Metropolis dynamics of a binary source with two bits of memory

A doubly infinite stationary sequence of bits continues with a 1 after 00, 01, 10 and 11 with probabilities 1/2, 3/4, 3/4 and 3/4. Each site flips at the rate min(1, new probability/old probability). Bound the generator's gap Δ in equilibrium.

All bounds are rounded outwards (lower ones down, upper ones up), and the certificate's g − Σa is rounded down. The percentage width comes from the printed bounds, as does the percentage after “at least”, which is rounded down.

Minus the generator is H = Σhᵢ, where hᵢ flips site i (the dot), and is a projector times the sum g of its two rates:
context | 0 → 1 | 1 → 0 | g
00·00 | 1/4 | 1 | 5/4
00·01 10·00 | 3/4 | 1 | 7/4
00·10 00·11 01·00 11·00 | 1 | 2/3 | 5/3
01·01 10·10 10·11 11·01 | 1 | 2/9 | 11/9
01·10 01·11 11·10 11·11 | 1 | 1/3 | 4/3
10·01 | 1 | 4/9 | 13/9

Path coupling gives Δ ≥ κ if a one-site difference between two copies always heals faster, by κ, than it spreads. It spreads to a neighbour at the difference of that neighbour's two flip rates. The worst contexts, one for each net rate:
context | healing rate | spreading rates at offsets −2,−1,1,2 | net
0101·0101 | 11/9 | 0, 7/9, 0, 5/9 | −1/9
0000·0010 | 5/4 | 1/2, 3/4, 1/4, 0 | −1/4
1000·0001 | 5/4 | 1/4, 3/4, 3/4, 1/4 | −3/4
0000·0001 | 5/4 | 1/2, 3/4, 3/4, 1/4 | −1
0000·0000 | 5/4 | 1/2, 3/4, 3/4, 1/2 | −5/4
So it fails.

On 2 free sites (in parentheses) between fixed ones, the slowest blocks of H are
00(00,01,10,11)00: [[6,−3,−3,0], [−12,24,0,−12], [−12,0,24,−12], [0,−8,−8,16]]/12, eigenvalues 0, 5/6, 2, 3
00(00,01,10,11)01 (and 1 more with this spectrum): [[36,−27,−9,0], [−36,72,0,−36], [−36,0,72,−36], [0,−24,−8,32]]/36, characteristic polynomial x(x − 2)(9x² − 35x + 25), eigenvalues 0, (35 − 5√13)/18, 2, (35 + 5√13)/18
01(00,01,10,11)01 (and 3 more with this spectrum): [[18,−9,−9,0], [−4,13,0,−9], [−6,0,15,−9], [0,−3,−2,5]]/9, characteristic polynomial x(9x − 14)(27x² − 111x + 92), eigenvalues 0, (37 − √265)/18, 14/9, (37 + √265)/18
10(00,01,10,11)01: [[54,−27,−27,0], [−36,72,0,−36], [−36,0,72,−36], [0,−8,−8,16]]/36, characteristic polynomial x(x − 2)(18x² − 71x + 47), eigenvalues 0, (71 − √1657)/36, 2, (71 + √1657)/36

On 3 free sites, the slowest blocks of H are
00(000,001,010,011,100,101,110,111)00: [[9,−3,−3,0,−3,0,0,0], [−12,33,0,−12,0,−9,0,0], [−12,0,36,−12,0,0,−12,0], [0,−8,−8,28,0,0,0,−12], [−12,0,0,0,33,−9,−12,0], [0,−12,0,0,−12,36,0,−12], [0,0,−8,0,−8,0,28,−12], [0,0,0,−8,0,−4,−8,20]]/12, characteristic polynomial x(12x² − 61x + 69)(144x⁵ − 1944x⁴ + 9797x³ − 22737x² + 23796x − 8528), eigenvalues 0, 0.726, (61 − √409)/24, 1.99, 2.33, …
00(000,001,010,011,100,101,110,111)01 (and 1 more with this spectrum): [[45,−27,−9,0,−9,0,0,0], [−36,99,0,−36,0,−27,0,0], [−36,0,108,−36,0,0,−36,0], [0,−24,−8,68,0,0,0,−36], [−36,0,0,0,108,−36,−36,0], [0,−36,0,0,−16,88,0,−36], [0,0,−24,0,−24,0,84,−36], [0,0,0,−24,0,−12,−8,44]]/36, eigenvalues 0, 0.826, 1.58, 1.93, 2.23, …

A short certificate, checked exactly, is M = 0.5{h₁,h₂} + 0.5{h₂,h₃} + {h₁,h₃} + ΣᵢΣ_P aᵢ(P) g(P) Pᵢ ≥ 0, where h = Σg(P) P, with one projector P for each context:
context | g | a₁, a₂, a₃ | g − Σa
00·00 | 5/4 | 0.25, 0.2, 0.22 | 0.58
00·01 | 7/4 | 1.28, −0.35, 0.24 | 0.58
00·10 | 5/3 | 0.3, 0.58, 0.2 | 0.586
00·11 | 5/3 | 0.5, 0.38, 0.2 | 0.586
01·00 | 5/3 | 0.2, 0.6, 0.28 | 0.586
01·01 | 11/9 | −0.15, 1, −0.21 | 0.582
01·10 | 4/3 | −0.3, 1.35, −0.3 | 0.583
01·11 | 4/3 | 0.52, 0.4, −0.17 | 0.583
10·00 | 7/4 | 0.25, −0.35, 1.27 | 0.58
10·01 | 13/9 | 0.7, −0.52, 0.68 | 0.584
10·10 | 11/9 | −0.2, 1, −0.16 | 0.582
10·11 | 11/9 | 0.55, 0.23, −0.14 | 0.582
11·00 | 5/3 | 0.2, 0.4, 0.48 | 0.586
11·01 | 11/9 | −0.13, 0.23, 0.54 | 0.582
11·10 | 4/3 | −0.18, 0.4, 0.53 | 0.583
11·11 | 4/3 | 0.4, 0, 0.35 | 0.583
The anticommutators have total weight 1 at each distance up to 2, as in H², and farther terms commute and have products ≥ 0. So the translates of M add up to at most H² − 0.58H, and Δ ≥ 0.58.

The transfer matrix on 00, 01, 10, 11 is [[2,2,0,0], [0,0,1,3], [1,3,0,0], [0,0,1,3]]/4. From x(x − 1)(16x² − 4x − 1) = 0 its top eigenvalue is 1, with left vector (1, 2, 2, 6) and right (1, 1, 1, 1). So P(000) = 1/22, P(001) = 1/22, P(010) = 1/22, P(011) = 3/22, P(100) = 1/22, P(101) = 3/22, P(110) = 3/22, P(111) = 9/22.

Upper bounds. A test function Σₓe^(ikx)uₓ gives Δ ≤ f/S, its Dirichlet form over its variance, per site. Below, [w] is 1 where the string w occurs and 0 elsewhere. For u = [0] at k = 0, f sums probability × rate × |change|² over one direction of each move that contributes: 00(1→0)0 1/88 × 1 × 1; 00(1→0)1 3/88 × 2/3 × 1; 10(1→0)00 3/352 × 1 × 1; 10(1→0)01 9/352 × 4/9 × 1; 10(1→0)1 9/88 × 2/9 × 1; 1(1→0)00 3/88 × 2/3 × 1; 1(1→0)01 9/88 × 2/9 × 1; 1(1→0)1 9/22 × 1/3 × 1. S is the Fourier sum of the covariances at all distances. The best few distinct bounds from each length of string, with k the best multiple of π/2 or π/3 for each u:
u | mean | covariance at distance 0, 1, … | k | S | f | Δ ≤
[0] | 3/11 | 24/121, 2/121, 2/121 | 0 | 376/1331 | 91/352 | 0.916
[00] | 1/11 | 10/121, 9/242, 7/484 | 0 | 274/1331 | 19/88 | 1.05
[11] | 6/11 | 30/121, 27/242, 9/968 | 0 | 690/1331 | 7/11 | 847/690
[000] | 1/22 | 21/484, 5/242, 9/968 | 0 | 615/5324 | 53/352 | 1.31
[111] | 9/22 | 117/484, 135/968, 243/3872 | 0 | 1791/2662 | 171/176 | 1.45
[0000] | 1/44 | 43/1936, 21/1936, 5/968, 9/3872 | 0 | 0.0619 | 65/704 | 1.50
Optimizing u on 3, 4, 5, 7, 9 sites (4, 8, 16, 64, 256 parameters, 0.4 s) gives Δ ≤ 0.853, 0.844, 0.8400, 0.8386, 0.8385 at k = 0.

Lower bounds. Let εₘ be the least nonzero level of m consecutive terms with the worst fixed boundary. Terms more than 2 apart commute, so their products are ≥ 0, and ‖h‖ ≤ 7/4. Squaring the block and adding its translates, as Knabe did, then gives Δ ≥ (mεₘ − 2² × 7/4)/(m − 2), which no length below makes positive. More flexibly, a semidefinite program makes Σᵢⱼhᵢhⱼ/(m − |i − j|) − γΣhᵢ/m + Y⊗1 − 1⊗Y ≥ 0 on the block, where Y acts on the excited states of m − 1 terms, within each class of strings that they connect. Over all translates Y cancels and only distant products are missing, so H² ≥ γH and Δ ≥ γ.
m | largest matrix | εₘ ≥ | that boundary | unknowns in Y | γ | seconds
3 | 8 | 0.7255 | 00…00 | 96 | 0.599 | 0.05
4 | 16 | 0.7009 | 00…00 | 448 | 0.747 | 0.1
5 | 32 | 0.7082 | 00…00 | 1920 | 0.811 | 2
6 | 64 | 0.7256 | 00…00 | 7936 | 0.8308 | 70
7 | 128 | 0.7439 | 00…00 | – | not run | 0.1
8 | 256 | 0.7596 | 00…00 | – | not run | 0.6

What mattered at m = 5. Each version of that inequality is limited by a worst block state (uncertified), whose products at distance 0, 1, … add up to about the best γ, in units of its energy. With Y = 0 it has 12.4, 23.1, 29.0, 23.1, 12.4% of its energy on successive terms, whereas Y forces equal shares.
version | % of its energy in the leading contexts | products by distance | γ
Y = 0 | 00·00: 31, 00·10: 11, 01·00: 11, 00·01: 9, the rest: 38 | 1.505, −0.711, −0.375, 0.020, 0.004 | 0.443
no products beyond distance 2 | 00·00: 32, 00·10: 9, 01·00: 9, 00·01: 9, the rest: 41 | 1.479, −0.533, −0.317 | 0.628
full | 00·00: 10.1, 00·01: 8.4, 10·00: 8.4, 00·11: 8.0, the rest: 65.1 | 1.473, −0.374, −0.334, 0.030, 0.016 | 0.811

So 0.8308 ≤ Δ ≤ 0.8385, a width of 0.92% of the upper bound. The level ε₈ ≤ 0.7597, with 6, 12, 15, 17, 17, 15, 12, 6% of its energy on successive terms, lies at least 8.5% below Δ: the ends put it inside the bulk gap.